The best order of 5 unequal ions in a quartic well

5 classical particles move on the x axis: 1 of kind A (charge q = 1, trap energy 0.25x⁴), 2 of kind B (charge q = 3, trap energy 0.75x⁴), 1 of kind C (charge q = 4, trap energy x⁴) and 1 of kind D (charge q = 9, trap energy 2.25x⁴). A pair at distance r adds qq′/r. Find the order in the ground state, and enclose its energy E₀.

Bounds, including the cost of other orders, are rounded outwards (lower ones down, upper ones up), and the closest rival's energy down and its slack up. Percentages come from the printed bounds.

In a fixed order each pair energy is convex in x′ − x, so it lies above its tangent at trial positions, a constant force qq′/r². The particles then decouple. With G the net force on one from the others, minimizing qx⁴/4 − Gx gives E ≥ E_trial − Σ [qx⁴/4 − Gx + ¾(G⁴/q)^(1/3)] for that whole order. Take ACBBD at −2.235, −1.558, −0.688, 0.173, 1.446. For each later particle, a row gives the distance, the pair energy and the force on that particle.
A₁ | 0.677, 5.908419, 8.72736 | 1.547, 1.939237, 1.25355 | 2.408, 1.245847, 0.51738 | 3.681, 2.444988, 0.66422
C₂ | 0.87, 13.793103, 15.85414 | 1.731, 6.932409, 4.00486 | 3.004, 11.984021, 3.98935
B₃ | 0.861, 10.452962, 12.14049 | 2.134, 12.652296, 5.92891
B₄ | 1.273, 21.209741, 16.66123
particle | G | qx³ | slack
A₁ | −11.16251 | −11.16433 | 1.1×10⁻⁷
C₂ | −15.12099 | −15.12733 | 6.9×10⁻⁷
B₃ | −0.96171 | −0.97698 | 2.7×10⁻⁵
B₄ | 0.0015 | 0.01553 | 0.00050
D₅ | 27.24371 | 27.21118 | 9.4×10⁻⁶
The rows' pair energies sum to 11.538491 + 32.709533 + 23.105258 + 21.209741, and the trap adds 22.135719. The minimum for ACBBD is therefore in [110.69820, 110.69875].

trial for ACBBD | lower | upper | gap/E₀
equal spacing 0.9 from −2.4, matched to the equilibrium | 73 | 117 | 40%
equilibrium rounded to 0.1 | 106.7 | 111.1 | 4.0%
equilibrium rounded to 0.01 | 110.663 | 110.701 | 0.034%
equilibrium rounded to 0.001 | 110.69820 | 110.69875 | 0.00050%

The closest rival, BCBAD, taken at −1.948, −1.094, −0.183, 0.463, 1.448, has the unbalanced forces −0.024, 0.011, 0.028, −0.021, 0.014, so it can't go below its energy less its slack, 110.7201 − 0.0041 = 110.716. Certifying all 30 orders (up to reflection) at their equilibria, in interval arithmetic, took 0.05 s. The table has the lowest 14 and the highest two.
rank | order | spacings | E, at least
1 | ACBBD | 0.68, 0.87, 0.86, 1.27 | 110.69873
2 | BCBAD | 0.85, 0.91, 0.65, 0.99 | 110.7201
3 | CBBAD | 0.85, 0.82, 0.64, 0.98 | 110.7517
4 | BCABD | 0.85, 0.67, 0.62, 1.26 | 110.946
5 | ADBBC | 0.98, 1.31, 0.85, 0.87 | 110.952
6 | ADBCB | 0.98, 1.32, 0.95, 0.87 | 110.971
7 | ABCBD | 0.60, 0.86, 0.96, 1.28 | 110.984
8 | CBABD | 0.85, 0.59, 0.61, 1.25 | 111.032
9 | BBCAD | 0.77, 0.89, 0.73, 1.00 | 111.053
10 | CABBD | 0.62, 0.57, 0.85, 1.26 | 111.246
11 | ABBCD | 0.60, 0.77, 0.93, 1.39 | 111.382
12 | BACBD | 0.56, 0.63, 0.95, 1.28 | 111.402
13 | ADCBB | 0.98, 1.43, 0.92, 0.78 | 111.435
14 | BBACD | 0.77, 0.58, 0.68, 1.37 | 111.551
29 | ACDBB | 0.69, 1.34, 1.30, 0.81 | 114.30
30 | BBDAC | 0.80, 1.29, 0.98, 0.68 | 114.44
The first equilibrium's energy is at most 110.69874. So 110.69873 ≤ E₀ ≤ 110.69874, and the ground state is ACBBD. Any inequivalent order costs at least 0.021 more, about 0.019% of E₀.